Inner projections for two particles on a 3-sphere, with Rydberg-dressed repulsion

Two spin-½ fermions on the surface of a 3-sphere in ℝ⁴ have H = −½(∇₁² + ∇₂²) + V, with V = 5/(1 + r⁶) along the chord r, for unit radius. E is the second level of symmetry ¹P°, whose states are functions of r times z₁ + z₂.

Bounds are rounded outwards (lower ones down, upper ones up). Gaps come from the printed numbers.

Write the state as f(r) times the free state with orbital momenta 0 and 1. On f, H = 3/2 + K + V, and means ⟨…⟩ have the weight r²(4 − r²)^(3/2) on [0, 2]. Here Krᵏ = ¼k(k + 6) rᵏ − k(k + 1) rᵏ⁻², so Kr² = −6 + 4r² and Kr³ = −12r + (27/4)r³. Its levels are 0, 4, 10, 18, … ⟨Krᵏ⟩ = 0 and ⟨r⟩ = μ = (128/35)/π ≈ 1.164105 give ⟨r²⟩ = 3/2, ⟨r³⟩ = (16/9)μ, ⟨r⁴⟩ = 3, ⟨r⁵⟩ = (128/33)μ, ⟨r⁶⟩ = 7, ⟨r⁷⟩ = (4096/429)μ, ⟨r⁸⟩ = 18, ⟨r⁹⟩ = (32768/1287)μ, ⟨r¹⁰⟩ = 99/2, ⟨r¹¹⟩ = (524288/7293)μ and ⟨r¹²⟩ = 143.

Schwarz's inequality gives V ≥ |g⟩⟨g|/⟨g²/V⟩ for any g. Choosing g = (K − ε)f makes this weaker repulsion solvable: it lifts as many of K's levels above ε as the quadratic form G = ⟨fg⟩ + ⟨g²/V⟩ has negative directions. Try f = 1 − (2/3)r², with Kf = 4 − (8/3)r² and 1/V = (1 + r⁶)/5:
⟨f²⟩ = ⟨1 − (4/3)r² + (4/9)r⁴⟩ = 1 − 2 + 4/3 = 1/3
⟨(1 + r⁶)f²⟩ = ⟨1 − (4/3)r² + (4/9)r⁴ + r⁶ − (4/3)r⁸ + (4/9)r¹⁰⟩ = 16/3.
So G = (16/15)(ε − 4)² − (1/3)(ε − 4), negative from 4.000 to 4.313. Hence E − 3/2 ≥ 4.312.

At ε = 6.035, one of two levels must be lifted:
f = 1 + 0.709r² − 0.876r³
g = −10.289 + 10.512r − 1.442815r² − 0.62634r³
⟨fg⟩ ≈ ⟨−10.289 + 10.512r − 8.737716r² + 15.839832r³ − 10.231468r⁴ + 0.81983088r⁵ + 0.54867384r⁶⟩ ≈ −1.52956
⟨g²/V⟩ ≈ ⟨21.172704 − 43.263187r + 28.038478r² − 3.4889836r³ − 2.2172914r⁴ + 0.3614771r⁵ + 21.251165r⁶ − 43.263187r⁷ + 28.038478r⁸ − 3.4889836r⁹ − 2.2172914r¹⁰ + 0.3614771r¹¹ + 0.078460359r¹²⟩ ≈ 1.52883.
G ≈ −0.00073 < 0, so E − 3/2 ≥ 6.035. Bazley's projection on 2, 3, 4, 8 and 16 of K's eigenfunctions gives 4.948, 5.983, 6.093, 6.11962 and 6.12023027.

Building f from the first n of 1, r², r³, …, with Rayleigh–Ritz in the same, encloses E − 3/2. Gaps are relative to V's shift of this level, about 2.12.
n | lower | upper | gap | time
3 | 6.035 | 6.134 | 4.7% | 10 ms
4 | 6.043 | 6.125 | 3.9% | 20 ms
6 | 6.1119 | 6.1205 | 0.41% | 20 ms
8 | 6.11926 | 6.12026 | 0.047% | 30 ms
12 | 6.120218 | 6.120231 | 0.00061% | 70 ms
16 | 6.12023025 | 6.12023043 | 8.5×10⁻⁶% | 0.13 s
24 | 6.12023042508 | 6.12023042526 | 8.5×10⁻⁹% | 0.28 s
So 7.62023042508 ≤ E ≤ 7.62023042526.